Boundary terms in a cluster bound for the ionic t–V model on the CdSO₄ net at n = 1/2

Spinless fermions move on an infinite three-dimensional lattice with sites A, B, C and D in each cell. Each cell's bonds, with the far end's cell offset in brackets, are of two types:
  α: A–B, C–D, B–A(0,0,1), D–C(0,0,1)
  β: A–C, D–B(1,0,0), D–B(0,1,0), C–A(1,1,0)
Each site has four bonds.

  H = Σ_bonds [−t T_ij + V q_i q_j] + Σ_sites ε q_i,

with T_ij = c†_i c_j + h.c. and q_i = n_i − ½. Here t = 1 and V = 6; ε = 0.5 on A and D; ε = −0.5 on B and C. There are n = 1/2 fermions per site, or 2 per cell, and e is the ground-state energy per site.

Take the cluster C000 D000 A001 C001 D001 B010 B100 A111, with sites numbered 1 to 8 in that order. Sites are named by position, so B100 is site B of cell (1,0,0). Which equalities between the means of equivalent operators raise its lower bound on e most, starting from equal weights?

Bounds are rounded outwards (lower ones down, upper ones up). Gaps and percentages come from the printed numbers.

Averaging a ground state over the lattice's symmetries keeps its energy and gives equivalent terms equal means. The equivalent sites are A ~ D and B ~ C. So if a cluster operator h has the same total coefficient, for each type of term, as one cell of H − μ Σ q_i, then 4e = ⟨h⟩, which is at least the lowest level λ of h over all sectors of particle number. Each bound has its own best μ, and a cluster's means refer to a mixture of the lowest states of h with the right density. The cluster has the bonds α 12 24 45, β 26 27 34 48. Equal weights give
  h = −(4/3)(T_12 + T_24 + T_45) − (T_26 + T_27 + T_34 + T_48) + 8(q_1 q_2 + q_2 q_4 + q_4 q_5) + 6(q_2 q_6 + q_2 q_7 + q_3 q_4 + q_4 q_8) + 0.25(q_2 + q_3 + q_5 + q_8) − 0.25(q_1 + q_4 + q_6 + q_7) − μ[0.5(q_1 + q_2 + q_3 + q_4 + q_5 + q_6 + q_7 + q_8)],
and e ≥ −3.43892 at μ ≈ 0.00. The largest sector has 70 states. Some of the means that should agree are (uncertified)
  q_2 −0.466, q_3 −0.493, q_5 −0.484;
  q_1 0.484, q_4 0.466, q_6 0.493;
  T_12 0.244, T_24 0.118, T_45 0.244;
  q_1 q_2 −0.241, q_2 q_4 −0.222, q_4 q_5 −0.241.

Upper bounds come from trial states. Uncorrelated sites, filled at random so as to minimize just the on-site terms, have energy −3.25. A Hartree–Fock state with about equal densities on equivalent sites gives e ≤ −3.35387. Separate rods holding 3/4 of the bonds, in matrix-product states of bond dimension 20, give e ≤ −2.78824. A gap is the distance from a lower bound to −3.35387, relative to the energy −3.25 + 3.35387 = 0.10387 gained over the uncorrelated sites.

If operators F and G are equivalent in the lattice, a multiple of F − G may be added to h, and the best one forces ⟨F⟩ = ⟨G⟩. Below, operators are averaged over the permutations generated by (6 7) and (3 8). For the five types of operator whose means disagree most, among simple ones on up to three orbitals, imposing just the most violated relation gives
  T_12 − T_24, with mean 0.126: e ≥ −3.43159;
  q_6 T_12 − q_6 T_24, with mean 0.063: e ≥ −3.43155;
  q_3 T_24 − q_3 T_45, with mean 0.063: e ≥ −3.43155;
  q_4 T_12 − q_1 T_24, with mean 0.052: e ≥ −3.43356;
  q_5 T_24 − q_2 T_45, with mean 0.052: e ≥ −3.43356.
Each step below makes such trials and keeps the best, reoptimizing all coefficients. An arrow is a translation, and ~ another symmetry.
step | F | G | their sites | ⟨F⟩, ⟨G⟩ before | both after | lower bound | its rise as a share of the starting gap
1 | q_6 T_12 | q_6 T_24 | B010 C000 D000 ~ B010 D000 C001 | 0.122, 0.059 | 0.080 | −3.43155 | 8.7%
2 | q_1 | q_4 | C000 → C001 | 0.493, 0.464 | 0.479 | −3.40087 | 36%
3 | q_2 | q_3 | D000 ~ A001 | −0.469, −0.492 | −0.485 | −3.38739 | 16%
4 | T_45 | T_24 | C001 D001 ~ D000 C001 | 0.177, 0.124 | 0.134 | −3.38519 | 2.6%
5 | q_6 | q_1 | B010 ~ C000 | 0.497, 0.478 | 0.480 | −3.37029 | 18%
6 | q_3 | q_5 | A001 ~ D001 | −0.477, −0.491 | −0.471 | −3.36178 | 10%
7 | q_3 q_5 | q_2 q_3 | A001 D001 ~ D000 A001 | 0.243, 0.237 | 0.239 | −3.35848 | 3.9%
8 | T_34 | T_26 | A001 C001 ~ D000 B010 | 0.120, 0.103 | 0.109 | −3.35730 | 1.4%
9 | q_1 q_6 | q_4 q_6 | C000 B010 ~ C001 B010 | 0.243, 0.238 | 0.239 | −3.35636 | 1.1%
10 | T_12 | T_45 | C000 D000 → C001 D001 | 0.113, 0.108 | 0.108 | −3.35602 | 0.4%
11 | T_13 | T_56 | C000 A001 ~ D001 B010 | 0.019, 0.012 | 0.016 | −3.35602 | 0%

At step 2 the largest mismatch, 0.080 between T_45 and T_12, would have gained 0.00341, against 0.03068 for the one kept. Steps 1, 7, 9 and 11 bring in operators that h did not contain. Rounded to three decimals, which removes step 11, the final certificate, at μ = −0.028, adds to h
  −0.288(q_6 T_12 − q_6 T_24) + 9.135(q_1 − q_4) + 9.006(q_2 − q_3) + 1.02(T_45 − T_24) + 6.245(q_6 − q_1) + 2.804(q_3 − q_5) + 2.685(q_3 q_5 − q_2 q_3) − 0.005(T_34 − T_26) + 2.528(q_1 q_6 − q_4 q_6) + 0.582(T_12 − T_45).
With 0, 1, 2, … fermions the lowest levels are about 11.94, −10.66, −13.24, −13.424, −13.424, −13.398, −13.16, −10.31, 12.06. The proved minimum gives e ≥ −13.42438/4 ≥ −3.35610. A separate certificate, not shown, has less rounded coefficients, and its own minimum over all particle numbers gives −3.35602.

Optimizing the weights of H's terms imposes 10 relations and gives −3.35764. Whole families add to that:
family | more relations | lower bound | share of that gap closed
+ q_k T_ij | 14 | −3.35596 | 45%
+ q_i q_j | 3 | −3.35600 | 44%
+ q_k q_i q_j | 4 | −3.35610 | 41%
+ the families on up to two orbitals together | 6 | −3.35599 | 44%
+ the families on up to three orbitals together | 24 | −3.35594 | 45%
The single families' largest mismatches at the optimized weights are q_3 T_24 −0.046 against q_3 T_45 −0.052; q_3 q_5 0.243 against q_2 q_3 0.238; q_2 q_4 q_6 −0.118 against q_1 q_2 q_6 −0.121.
The family T_ij, with three relations, gains next to nothing alone and has no row. The last row took 0.3 s from a warm start, and the eleven chosen relations reach 99.9% of its gain over their starting point.

Result: −3.35594 ≤ e ≤ −3.35387, a gap of 2.0%. The lower bound comes from adding the families on up to three orbitals together, by a separate certificate that is not shown.